Pairing of 14 active spin-½ atoms in shells of a circular trap: quasi-spin bounds

The model keeps four levels at ε = 0, 1, 2, 3 (in model units), with room for 1, 2, 3, 4 time-reversed pairs. Of the 14 spin-½ atoms, one in level 2 and one in level 3 stay unpaired (seniority 2), and their fixed energy 3 is left out. With p_j pairs in level j, and S₊ = Σ S_j₊ creating a pair in any state,
H = 2 p₂ + 4 p₃ + 6 p₄ − G S₊S₋, G = 0.2.
Bound the lowest energy E in this sector.

Bounds are rounded outwards (lower ones down, upper ones up), and the terms that go into them to the safe side. Gaps come from the printed numbers, unless stated otherwise.

Blocking leaves Ω = 1, 1, 2, 4 places for 6 pairs. The levels are quasi-spins 1/2, 1/2, 1, 2, with S_j₊S_j₋ = p_j(Ω_j − p_j + 1). The Fermi sea p = (1, 1, 2, 2) gives E ≤ 22 − 0.2·(1·1 + 1·1 + 2·1 + 2·3) = 20. The total quasi-spin is ≤ 4, so its Casimir gives S₊S₋ ≤ 6·3 = 18 and E ≥ 22 − 0.2·18 = 18.4. The state φ that attains 18 fills each level to 3/4, and has energy (3/4)·34 − 3.6 ≤ 21.900.

Hole pairs as bosons. The full levels have Σ 2ε_jΩ_j = 34, and S₊S₋ = S₋S₊ + 4. Since Ω_j − p_j ≥ S_j₋S_j₊/Ω_j, Cauchy–Schwarz shows that each of the 2 missing pairs takes away at most z, for any z > 6 with G Σ Ω_j/(z − 2ε_j) ≤ 1. At z = 7.0023 that sum is 0.2·(1/7.0023 + 1/5.0023 + 2/3.0023 + 4/1.0023) < 1, so E ≥ 34 − 0.8 − 2·7.0023 ≥ 19.195.

Two-level pieces. Write H as a sum of three pieces, each with one step of the spectrum and a share of G, so that E is at least the sum of their minima. With q pairs above level k, a piece is tridiagonal in q, for two quasi-spins that Perron–Frobenius makes maximal.
k | piece | quasi-spins | q | lowest ≥
1 | 2 q − 0.002 S₊S₋ | 1/2, 7/2 | 5 to 6 | 9.9679
2 | 2 q − 0.022 S₊S₋ | 1, 3 | 4 to 6 | 7.6872
3 | 2 q − 0.176 S₊S₋ | 2, 2 | 2 to 4 | 1.8435
Piece 1 has diagonal (9.968, 11.976) and off-diagonal −0.002·(√12). Shifted by −9.9679, its pivots are 0.000100, 1.5 > 0.
Piece 2 has diagonal (7.692, 9.736, 11.868) and off-diagonal −0.022·(√20, √12). Shifted by −7.6872, its pivots are 0.00480, 0.0321, 4.0 > 0.
Piece 3 has diagonal (2.24, 3.888, 6.24) and off-diagonal −0.176·(√24, √24). Shifted by −1.8435, its pivots are 0.397, 0.170, 0.011 > 0.
Summing all three, E ≥ 19.498.

Barta. No off-diagonal element of H is positive, so E is at least the least local energy Hψ/ψ of any ψ > 0. With the amplitude Π x_j^p_j on each placement of the 6 pairs, Hψ/ψ = Σ 2ε_j p_j − G[6 + (Σ p_j/x_j)(Σ (Ω_j − p_j) x_j)]. For x = 1, 0.726, 0.431, 0.144, the five lowest of the 8 fillings p and the highest are
(1, 1, 2, 2): 22 − 0.2·(6 + 20.9067·0.288) ≥ 19.595
(1, 1, 0, 4): 26 − 0.2·(6 + 30.1552·0.862) ≥ 19.601
(1, 0, 1, 4): 28 − 0.2·(6 + 31.098·1.157) ≥ 19.603
(0, 0, 2, 4): 32 − 0.2·(6 + 32.4182·1.726) ≥ 19.609
(0, 1, 1, 4): 30 − 0.2·(6 + 31.4754·1.431) ≥ 19.791
(0, 1, 2, 3): 28 − 0.2·(6 + 26.8512·1.144) ≥ 20.656
So E ≥ 19.595.

Cauchy–Schwarz. Here the hole ordering S₊S₋ = S₋S₊ + 4 does better. With weights w = 0.03067, 0.04423, 0.15861, 0.76649 of sum 1, S₋S₊ ≤ Σ S_j₋S_j₊/w_j, so H ≥ Σ f_j(p_j) − 0.8 with convex f_j:
f₁ = −(0.2/0.03067)(p + 1)(1 − p), increments 6.521
f₂ = 2 p − (0.2/0.04423)(p + 1)(1 − p), increments 6.522
f₃ = 4 p − (0.2/0.15861)(p + 1)(2 − p), increments 4.000, 6.522
f₄ = 6 p − (0.2/0.76649)(p + 1)(4 − p), increments 5.478, 6.000, 6.522, 7.044
The 6 smallest increments end at 6.522 (next: 6.522) and give p = (1, 1, 1, 3), so E ≥ 0 + 2 + 1.478 + 16.9562 − 0.8 ≥ 19.6342.

The projected BCS state (S₁₊ + 0.7 S₂₊ + 0.4 S₃₊ + 0.12 S₄₊)⁶|blocked⟩/6! has a squared norm of about 1.80×10⁻⁵, the t⁶ coefficient of (1 + t) (1 + 0.49 t) (1 + 0.16 t)² (1 + 0.0144 t)⁴. It has ⟨p⟩ ≈ 0.991, 0.982, 1.89, 2.13 and, from unrounded values, Σ 2ε_j⟨p_j⟩ ≤ 22.339274 and ⟨S₊S₋⟩ ≥ 13.455184, so E ≤ 22.339274 − 0.2·13.455184 ≤ 19.64824. Barta's least and greatest local energies Hψ/ψ for a converged ψ > 0 (8 components, 10 ms) give 19.64789 ≤ E ≤ 19.64790, with ⟨p⟩ ≈ 0.991, 0.982, 1.89, 2.13. That upper bound is a gain of 0.3521 on the sea, of which this projected state misses 0.097%.

The column G = 0.2 gives the gap from each lower bound above to 19.64790, as a share of that gain. The other two use their own gains, and retuned, unrounded bounds.
method | G = 0.05 | G = 0.2 | G = 0.8 | time
Casimir | 1737% | 354% | 66% | <1 ms
bosons | 487% | 129% | 44% | 50 ms
two-level pieces | 44% | 43% | 7.4% | 90 ms
Barta | 28% | 15% | 2.2% | 20 ms
Cauchy–Schwarz | 0.21% | 3.9% | 26% | 60 ms